Densest packings on the fcc lattice that avoid given separations

The infinite fcc lattice consists of the integer points (x, y, z) with x + y + z even, with metric R² = x² + y² + z². Each site has an occupation n = 0 or 1. Pairs fall into symmetry classes, and no two particles may form a pair of an excluded class.

class | R² | example | pairs per site
1 | 2 | (0,0,0) to (1,1,0) | 6
4 | 8 | (0,0,0) to (2,2,0) | 6
5 | 10 | (0,0,0) to (3,1,0) | 12
6 | 12 | (0,0,0) to (2,2,2) | 4
7 | 14 | (0,0,0) to (3,2,1) | 24

Bound the greatest density θ of this hard-core gas, over all configurations, when the excluded classes are {4, 5}, {1, 4, 5}, {1, 4, 5, 6} or {1, 4, 5, 6, 7}.

An inequality that holds in every state of a small cluster can be averaged over all the cluster's symmetry images. That makes it a linear constraint on θ = ⟨n⟩ in any configuration, periodic or not. Below, a, b, c, … are the values on a cluster's sites, in order, and brackets give the classes of their pairs.

Excluding {4, 5}.
On the pair a (0,0,0), b (2,2,0) [excluded], ⟨(1−a)(1−b)⟩ = 1 − 2θ ≥ 0. Hence θ ≤ 1/2.
On the equilateral triangle a (2,0,0), b (0,2,0), c (0,0,2) [all pairs excluded], only one particle fits, so 1 − 3θ ≥ 0. Hence θ ≤ 1/3.
On a cluster of 20 sites, optimized weights (not listed), checked on all 845 allowed states, give 52 − 235θ ≥ 0. Hence θ ≤ 52/235.
With particles only at (0,0,0), (2,1,1), (2,3,1), (0,0,2), (1,2,3), (3,2,3), with periods (4,0,0), (0,4,0), (0,0,4) (32-site cell, space group Pm-3n), θ = 3/16, which is 127/3760 short.

Excluding {1, 4, 5}.
On a (0,1,−1), b (0,0,0), c (2,0,0), d (−1,1,0), e (1,1,0), f (0,2,0), g (0,−1,1), k (−1,0,1), l (1,0,1), m (0,1,1), o (2,1,1), p (0,0,2), add these lines, whose means follow the arrows:
  −(b + c + d + e + k + l + m + o) − 2(a + f + g + p) → −16θ
  de + kl − (bc + mo) → 0, in a further class 2, with R² = 4
  bo + cm − (dl + ek) → 0, in a further class 3, with R² = 6
Over 45 allowed states the least sum is −3, so 3 − 16θ ≥ 0. Hence θ ≤ 3/16.
With the same packing, θ = 3/16 is attained.

Excluding {1, 4, 5, 6}. The bound θ ≤ 3/16 still holds.
With the same packing, θ = 3/16 is attained.

Excluding {1, 4, 5, 6, 7}.
On a (0,0,0), b (2,0,0), c (1,1,0), d (3,1,0), e (0,2,0), f (2,2,0), g (1,3,0), k (1,0,1), l (3,0,1), m (0,1,1), o (3,2,1), p (0,3,1), r (2,3,1), s (0,0,2), t (2,0,2), u (3,1,2), v (0,2,2), w (1,3,2), β (3,3,2), γ (1,0,3), ζ (0,1,3), η (2,1,3), κ (1,2,3), ξ (3,2,3), add:
  f + t − (d + l + r + η) − 4(g + o + u + v + γ) − 5(e + p + s + ζ) − 6(a + b) → −54θ
  6(ab + ae + as) + 4(ev + sv) − (gw + γκ) − 2(oξ + uβ) − 5(cd + kl + wβ + κξ) → 0, in class 2
  4(bo + bu) + 3(go + uγ) + 2(gv + vγ) + dr + er + lη + sη − (co + cs + ct + ek + fk + fm + fp + fu + ku + mt + mw + mκ + ot + oη + ru + rv + tζ + vη) − 2(fw + tκ) → 0, in class 3
  2gγ − (eξ + sβ) → 0, in a further class 9′, with R² = 18
Over 178 allowed states the least sum is −6, so 1 − 9θ ≥ 0. Hence θ ≤ 1/9.
With particles only where 7x + 9y − z ≡ 0 mod 24 (12-site cell, space group C2/m), θ = 1/12, which is 1/36 short.

excluded classes | sites in the largest cluster that the bound uses | upper bound | packing's density | gap relative to that density
{4, 5} | 20 | 52/235 | 3/16 | 18%
{1, 4, 5} | 12 | 3/16 | 3/16 | 0
{1, 4, 5, 6} | 12 | 3/16 | 3/16 | 0
{1, 4, 5, 6, 7} | 24 | 1/9 | 1/12 | 33%